Adsorbed layer on the rectangular lattice, with V₁, V₂, V₅, W₁ and W₂

The infinite rectangular lattice consists of the integer points (x, y), with metric R² = x² + 2y². Each site has an occupation n = 0 or 1, and H = Σ V nᵢnⱼ + Σ W nᵢnⱼnₖ, counting each pair once, with couplings labelled by symmetry class. The particles model adatoms on the hollow sites of an fcc(110) face, ignoring any lower symmetry of the substrate. W₁ acts on every image of the right triangle (0,0), (1,0), (0,1) (4 per site). W₂ acts on every image of the straight row (0,0), (1,0), (2,0) (1 per site).

class | R² | example | pairs per site
1 | 1 | (0,0) to (1,0) | 1
2 | 2 | (0,0) to (0,1) | 1
5 | 6 | (0,0) to (2,1) | 2

Bound the least energy per site E₀ at each coverage θ from 0 to 1, for (V₁, V₂, V₅, W₁, W₂) = (8, −3, 2, 1, −1), (10, 8, 1, 4, 4), (10, 5, 2, 1, 3), (12, −7, 4, 6, 3) and (6, 5, 4, 1, 2).

With spatial averages θ = ⟨n⟩, P = ⟨nᵢnⱼ⟩ and T = ⟨nᵢnⱼnₖ⟩, the energy per site is E = V₁P₁ + V₂P₂ + 2V₅P₅ + 4W₁T₁ + W₂T₂. An inequality that holds in every state of a small cluster can be averaged over all the cluster's symmetry images. That makes it a linear constraint on these moments in any configuration, periodic or not. Below, a, b, c, … are the values on a cluster's sites, in order, and brackets give the classes of their pairs. Coexisting domains of two structures attain the chord between their points (θ, E). Kanamori's method proves a chord to be E₀ by writing E minus the chord as a sum of nonnegative terms.

For (8, −3, 2, 1, −1), E = 8P₁ − 3P₂ + 4P₅ + 4T₁ − T₂. A search of periodic cells suggests these structures, with moments (θ, P₁, P₂, P₅, T₁, T₂):
I: the empty lattice; (0, 0, 0, 0, 0, 0); E = 0
II: particles only where x ≡ 0 mod 3 (3-site cell); (1/3, 0, 1/3, 0, 0, 0); E = −1
III: particles only where x + y ≡ 0 mod 2 (2-site cell); (1/2, 0, 0, 0, 0, 0); E = 0
IV: vacancies only where 2x + y ≡ 0 mod 4 (4-site cell); (3/4, 1/2, 1/2, 1/2, 1/4, 1/2); E = 5
V: the full lattice; (1, 1, 1, 1, 1, 1); E = 12

On the straight row a (0,0), b (1,0), c (2,0) [ab, bc in class 1; abc in T₂], ⟨ab(1−c) + bc(1−a)⟩ = 2P₁ − 2T₂, so L₁ = P₁ − T₂ ≥ 0.
On the right triangle a (0,0), b (1,0), c (0,1) [ab in class 1; ac in 2; abc in T₁], L₂ = ⟨a(1−b)(1−c)⟩ = θ − P₁ − P₂ + T₁ ≥ 0.
Chord I–II is exact, as E + 3θ = L₁ + 3L₂ + 10P₁ + 4P₅ + T₁ ≥ 0.
On a (0,0), b (1,0), c (2,0), d (0,1) [ab, bc in 1; ad in 2; cd in 5; abc in T₂], L₃ = ⟨a(1−c)(1−d) + cd(1−a) + (1−a)(1−b)(1−c)⟩ = 1 − 2θ + 2P₁ − P₂ + P₅ − T₂ ≥ 0.
Chord II–III is exact, as E − (6θ − 3) = 3L₃ + 2P₁ + P₅ + 4T₁ + 2T₂ ≥ 0.
On (0,0), (2,1) [in class 5], L₄ = ⟨(1−a)(1−b)⟩ = 1 − 2θ + P₅ ≥ 0.
On (0,0), (1,0) [in class 1], L₅ = ⟨(1−a)(1−b)⟩ = 1 − 2θ + P₁ ≥ 0.
On the parallelogram a (−1,0), b (0,0), c (0,1), d (1,1) [bc in 2; ad in 5; abc, bcd in T₁], L₆ = ⟨abcd + (1−a)(1−c)(1−d) + c(1−a)(1−b)(1−d)⟩ = 1 − 2θ − P₂ + P₅ + 2T₁ ≥ 0.
Chord III–IV is exact, as E − (20θ − 10) = L₃ + L₄ + 6L₅ + 2L₆ ≥ 0.
On (0,0), (0,1) [in class 2], L₇ = ⟨(1−a)(1−b)⟩ = 1 − 2θ + P₂ ≥ 0.
Chord IV–V is exact, as E − (28θ − 16) = L₁ + 4L₂ + 4L₄ + 11L₅ + L₇ ≥ 0.

So at chemical potential μ the ground state has θ = 1/3 for −3 < μ < 6, θ = 1/2 for 6 < μ < 20 and θ = 3/4 for 20 < μ < 28. A linear program at fixed θ also bounds E₀, starting from the range that the one-site moment leaves each term alone (Fréchet's inequalities). The table gives its bound at the θ of II, III and IV as larger clusters are admitted, and the worst gap there, relative to the 21/8 by which III beats a random arrangement with the same θ, which has E = 21/8.

θ | 1/3 | 1/2 | 3/4 | gap
each term alone (Fréchet) | −4/3 | −2 | 4 | 76%
plus L on ≤ 3 sites | −1 | −3/2 | 5 | 57%
plus L on ≤ 4 sites | −1 | 0 | 5 | 0

For (10, 8, 1, 4, 4), E = 10P₁ + 8P₂ + 2P₅ + 16T₁ + 4T₂. The candidates are:
I: θ = 0, E = 0
III: θ = 1/2, E = 0
VI: vacancies only where x − y ≡ 0 mod 3 (3-site cell); (2/3, 1/3, 1/3, 1/2, 1/6, 0); E = 29/3
VII: vacancies only where x + 2y ≡ 0 mod 4 (4-site cell); (3/4, 1/2, 1/2, 3/4, 1/4, 1/4); E = 31/2
VIII: vacancies only where 2x + 3y ≡ 0 mod 6 (6-site cell); (5/6, 2/3, 2/3, 2/3, 1/2, 1/2); E = 70/3
V: θ = 1, E = 40

Chord I–III is exact, as E = 10P₁ + 8P₂ + 2P₅ + 16T₁ + 4T₂ ≥ 0.
On a (0,0), b (1,0), c (2,0), d (0,1) [ab in 1; cd in 5; abc in T₂; abd in T₁], L₈ = ⟨abcd + a(1−b)(1−c)(1−d) + (1−a)(1−c)(1−d)⟩ = 1 − 2θ − P₁ + P₅ + T₁ + T₂ ≥ 0.
On the rectangle a (0,0), b (1,0), c (0,1), d (1,1), add these lines, whose means follow the arrows:
  −(a + b + c + d) → −4θ
  abc + abd + acd + bcd → 4T₁
Over 2⁴ states the least sum is −2, so L₉ = 1 − 2θ + 2T₁ ≥ 0.
Chord III–VI is exact, as E − (58θ − 29) = 12L₅ + 8L₇ + 2L₈ + 7L₉ + 2T₂ ≥ 0.
On the sites of L₁, L₁₀ = ⟨b(1−a)(1−c)⟩ = θ − 2P₁ + T₂ ≥ 0.
On a (0,0), b (1,0), c (2,0), d (0,1), e (1,1), f (2,1), add:
  −3(a + c + d + f) → −12θ
  −2(ab + bc + de + ef) → −8P₁
  −2be → −2P₂
  2(af + cd) → 4P₅
  abd + abe + ade + bce + bcf + bde + bef + cef → 8T₁
  2(abc + def) → 4T₂
Over 2⁶ states the least sum is −8, so L₁₁ = 4 − 6θ − 4P₁ − P₂ + 2P₅ + 4T₁ + 2T₂ ≥ 0.
Chord VI–VII is exact, as E − (70θ − 37) = 18L₅ + 9L₇ + 6L₉ + 2L₁₀ + L₁₁ ≥ 0.
Chord VII–VIII is exact, as E − (94θ − 55) = 12L₂ + 30L₅ + 21L₇ + 2L₁₀ + L₁₁ ≥ 0.
Chord VIII–V is exact, as E − (100θ − 60) = 16L₂ + 2L₄ + 34L₅ + 24L₇ + 4L₁₀ ≥ 0.
So θ = 1/2 for 0 < μ < 58, θ = 2/3 for 58 < μ < 70, θ = 3/4 for 70 < μ < 94 and θ = 5/6 for 94 < μ < 100.

For (10, 5, 2, 1, 3), E = 10P₁ + 5P₂ + 4P₅ + 4T₁ + 3T₂. The candidates are:
I: θ = 0, E = 0
III: θ = 1/2, E = 0
IX: vacancies only where x + 3y ≡ 0, 2 mod 6 (6-site cell); (2/3, 1/3, 1/3, 1/3, 1/6, 1/6); E = 15/2
X: vacancies only where x − y ≡ 0 mod 4 (4-site cell); (3/4, 1/2, 1/2, 1/2, 3/8, 1/4); E = 47/4
VIII: θ = 5/6, E = 97/6
V: θ = 1, E = 26

Chord I–III is exact, as E = 10P₁ + 5P₂ + 4P₅ + 4T₁ + 3T₂ ≥ 0.
Chord III–IX is exact, as E − (45θ − 45/2) = L₄ + 13L₅ + 5L₇ + 3L₈ + (1/2)L₉ ≥ 0.
On a (0,0), b (1,0), c (2,0), d (0,1), e (2,1), add:
  −(a + c) − 4(d + e) → −10θ
  −3(ab + bc) → −6P₁
  2(ae + cd) → 4P₅
  2de − 2ac → 0, in a further class 4, with R² = 4
  2(abd + bce) → 4T₁
  4abc → 4T₂
Over 2⁵ states the least sum is −6, so L₁₂ = 3 − 5θ − 3P₁ + 2P₅ + 2T₁ + 2T₂ ≥ 0.
Chord IX–X is exact, as E − (51θ − 53/2) = L₄ + 15L₅ + (11/2)L₇ + (1/2)L₁₁ + L₁₂ ≥ 0.
Chord X–VIII is exact, as E − (53θ − 28) = 2L₄ + 16L₅ + 6L₇ + L₁₀ + L₁₁ ≥ 0.
Chord VIII–V is exact, as E − (59θ − 33) = 4L₂ + 4L₄ + 20L₅ + 9L₇ + 3L₁₀ ≥ 0.
So θ = 1/2 for 0 < μ < 45, θ = 2/3 for 45 < μ < 51, θ = 3/4 for 51 < μ < 53 and θ = 5/6 for 53 < μ < 59.

For (12, −7, 4, 6, 3), E = 12P₁ − 7P₂ + 8P₅ + 24T₁ + 3T₂. The candidates are:
I: θ = 0, E = 0
II: θ = 1/3, E = −7/3
III: θ = 1/2, E = 0
XI: vacancies only where 2x − y ≡ 0, 1 mod 5 (5-site cell); (3/5, 1/5, 2/5, 2/5, 1/10, 0); E = 26/5
IX: θ = 2/3, E = 53/6
IV: θ = 3/4, E = 14
VIII: θ = 5/6, E = 133/6
V: θ = 1, E = 40

Chord I–II is exact, as E + 7θ = 7L₂ + 19P₁ + 8P₅ + 17T₁ + 3T₂ ≥ 0.
Chord II–III is exact, as E − (14θ − 7) = 7L₆ + 12P₁ + P₅ + 10T₁ + 3T₂ ≥ 0.
On the sites of L₁₁, add:
  −2(a + c + d + f) → −8θ
  −(ab + bc + de + ef) → −4P₁
  −2be → −2P₂
  2(af + cd) → 4P₅
  abd + abe + ade + bce + bcf + bde + bef + cef → 8T₁
  2(abc + def) → 4T₂
Over 2⁶ states the least sum is −4, so L₁₃ = 2 − 4θ − 2P₁ − P₂ + 2P₅ + 4T₁ + 2T₂ ≥ 0.
Chord III–XI is exact, as E − (52θ − 26) = 14L₅ + 6L₆ + 4L₉ + L₁₃ + T₂ ≥ 0.
On the sites of L₁₁, add:
  −3(a + c + d + f) → −12θ
  −2(ab + bc + de + ef) → −8P₁
  −6be → −6P₂
  2(af + cd) → 4P₅
  3(abe + bce + bde + bef) + abd + ade + bcf + cef → 16T₁
  2(abc + def) → 4T₂
Over 2⁶ states the least sum is −8, so L₁₄ = 4 − 6θ − 4P₁ − 3P₂ + 2P₅ + 8T₁ + 2T₂ ≥ 0.
Chord XI–IX is exact, as E − ((109/2)θ − 55/2) = (31/2)L₅ + 5L₆ + (7/2)L₉ + (5/4)L₁₃ + (1/4)L₁₄ ≥ 0.
Chord IX–IV is exact, as E − (62θ − 65/2) = (5/2)L₄ + 18L₅ + (5/2)L₆ + (7/2)L₉ + (3/2)L₁₄ ≥ 0.
Chord IV–VIII is exact, as E − (98θ − 119/2) = 18L₂ + 5L₄ + 36L₅ + (25/2)L₇ + (3/2)L₁₁ ≥ 0.
Chord VIII–V is exact, as E − (107θ − 67) = 24L₂ + 8L₄ + 42L₅ + 17L₇ + 3L₁₀ ≥ 0.
So θ = 1/3 for −7 < μ < 14, θ = 1/2 for 14 < μ < 52, θ = 3/5 for 52 < μ < 109/2, θ = 2/3 for 109/2 < μ < 62, θ = 3/4 for 62 < μ < 98 and θ = 5/6 for 98 < μ < 107.

For (6, 5, 4, 1, 2), E = 6P₁ + 5P₂ + 8P₅ + 4T₁ + 2T₂. The candidates are:
I: θ = 0, E = 0
III: θ = 1/2, E = 0
IX: θ = 2/3, E = 22/3
VIII: θ = 5/6, E = 47/3
V: θ = 1, E = 25

Chord I–III is exact, as E = 6P₁ + 5P₂ + 8P₅ + 4T₁ + 2T₂ ≥ 0.
Chord III–IX is exact, as E − (44θ − 22) = 6L₄ + 8L₅ + 5L₇ + 2L₈ + L₉ ≥ 0.
Chord IX–VIII is exact, as E − (50θ − 26) = 6L₄ + 10L₅ + 6L₇ + L₁₁ ≥ 0.
Chord VIII–V is exact, as E − (56θ − 31) = 4L₂ + 8L₄ + 14L₅ + 9L₇ + 2L₁₀ ≥ 0.
So θ = 1/2 for 0 < μ < 44, θ = 2/3 for 44 < μ < 50 and θ = 5/6 for 50 < μ < 56.

The searches whose results were kept took 0.9 s.